The Neumann gap of a polyomino of 23 squares

· · · A B · ·
· · C D · · ·
E F G H I J K
L M N O P · ·
Q R S T U · ·
· V W · · · ·

With ∂ψ/∂n = 0 on the boundary of these 23 unit squares, the continuum −∇² has λ₁ = 0. Bound λ₂. Refine the bounds with high-order elements.

Bounds are rounded outwards (lower ones down, upper ones up). Widths come from the printed bounds.

Let m be the mean of ψ on a square. Over adjacent pairs, Σ(m − m′)² ≤ ∫|∇ψ|², and the variance within the squares is at most ∫|∇ψ|²/π². Adding the variances between and within them gives 1/λ₂ ≤ 1/a + 1/π², where a is the gap of the squares' graph Laplacian.

Dropping DH, LM, MN, NO, OP, QR, RS, ST, TU and VW leaves a tree. Join every pair of squares by its path. By Cauchy–Schwarz, 23/a is at most the largest total length of the paths through one link.

link | smaller side | sizes | each side's summed distances to it | total length
GH | HIJKOPTU | 8, 15 | 14, 35 | 8×15 + 15×14 + 8×35 = 610
FG | EFLMQRV | 7, 16 | 12, 38 | 7×16 + 16×12 + 7×38 = 570
HI | IJKPU | 5, 18 | 6, 53 | 5×18 + 18×6 + 5×53 = 463
CG | ABCD | 4, 19 | 6, 47 | 4×19 + 19×6 + 4×47 = 378
CD | ABD | 3, 20 | 3, 66 | 3×20 + 20×3 + 3×66 = 318
EF | ELQ | 3, 20 | 3, 60 | 3×20 + 20×3 + 3×60 = 300
FM | MRV | 3, 20 | 3, 60 | 3×20 + 20×3 + 3×60 = 300
GN | NSW | 3, 20 | 3, 51 | 3×20 + 20×3 + 3×51 = 273
AD | AB | 2, 21 | 1, 86 | 2×21 + 21×1 + 2×86 = 235
EL | LQ | 2, 21 | 1, 80 | 2×21 + 21×1 + 2×80 = 223
MR | RV | 2, 21 | 1, 80 | 2×21 + 21×1 + 2×80 = 223
IJ | JK | 2, 21 | 1, 74 | 2×21 + 21×1 + 2×74 = 211
IP | PU | 2, 21 | 1, 74 | 2×21 + 21×1 + 2×74 = 211
NS | SW | 2, 21 | 1, 71 | 2×21 + 21×1 + 2×71 = 205
HO | OT | 2, 21 | 1, 61 | 2×21 + 21×1 + 2×61 = 185
AB | B | 1, 22 | 0, 107 | 22 + 107 = 129
LQ | Q | 1, 22 | 0, 101 | 22 + 101 = 123
RV | V | 1, 22 | 0, 101 | 22 + 101 = 123
JK | K | 1, 22 | 0, 95 | 22 + 95 = 117
PU | U | 1, 22 | 0, 95 | 22 + 95 = 117
SW | W | 1, 22 | 0, 92 | 22 + 92 = 114
OT | T | 1, 22 | 0, 82 | 22 + 82 = 104

So a ≥ 23/610 and λ₂ ≥ 0.0375. The full Laplacian has the diagonal (2, 1, 2, 3, 2, 3, 4, 4, 3, 2, 1, 3, 4, 4, 4, 3, 2, 4, 4, 3, 2, 2, 2). With 0.203 taken off it, the pivots are 1.80, 0.241, 1.80, 0.397, 1.80, 2.24, 2.01, −1.59, 3.42, 1.50, 0.133, 2.10, 2.62, 3.48, 4.08, 1.95, 1.16, 1.98, 2.77, 2.19, 0.783, 1.14, 0.016. Only H's is negative, so a > 0.203 and λ₂ ≥ 0.198. From above, try a bilinear ψ with these corner values:

  ·   ·   ·   9  10  11   ·   ·
  ·   ·   3   6   9  11   ·   ·
−11  −9  −1   3   7  14  21  24
−11  −9  −5   0   5  11  21  24
−12 −11  −8  −3   2   4   ·   ·
−13 −12 −10  −6   0   2   ·   ·
  · −12 −11 −10   ·   ·   ·   ·

Summed from A to W, ∫|∇ψ|² = (52 + 16 + 148 + 112 + 24 + 256 + 196 + 160 + 292 + 456 + 54 + 28 + 112 + 204 + 204 + 262 + 12 + 52 + 160 + 220 + 48 + 16 + 84)/6 = 528, ∫ψ² = (2626 + 3790 + 346 + 1462 + 3612 + 1420 + 118 + 586 + 3226 + 10326 + 18252 + 4174 + 2506 + 678 + 138 + 1216 + 5190 + 3808 + 1720 + 220 + 168 + 4564 + 3120)/36 = 12211/6 and ∫ψ = −5/2. Without its mean, ψ gives λ₂ ≤ 0.260. On triangles of diameter h, Crouzeix–Raviart elements with Liu's correction, and conforming linear ones, give these lower and upper bounds:

h | edges | lower | upper | width/upper | time
1 | 152 | 0.220 | 0.259 | 15% | 10 ms
1/2 | 580 | 0.230 | 0.245 | 6.1% | 20 ms
1/4 | 2264 | 0.2343 | 0.2400 | 2.4% | 50 ms
1/8 | 8944 | 0.2359 | 0.2382 | 0.97% | 0.5 s (also bounding λ₃ to λ₆)

The finest mesh also proves λ₃ ≥ ρ = 0.28. For a normalized trial state u of energy Λ < ρ and a field σ with div σ = −Λu and σ·n = 0 on the walls, let η² = ∫|σ − ∇u|². Lehmann–Goerisch gives 1/λ₂ ≤ 1/Λ + ρη²/(Λ²(ρ − Λ)).

degree | triangles | η² | lower | upper Λ | width/upper | time
2 | 92 | 0.0041 | 0.214 | 0.240 | 11% | 30 ms
3 | 260, graded | 5.6×10⁻⁵ | 0.23671 | 0.23708 | 0.16% | 50 ms
4 | 428, graded | 1.54×10⁻⁶ | 0.237030 | 0.237041 | 0.0046% | 0.1 s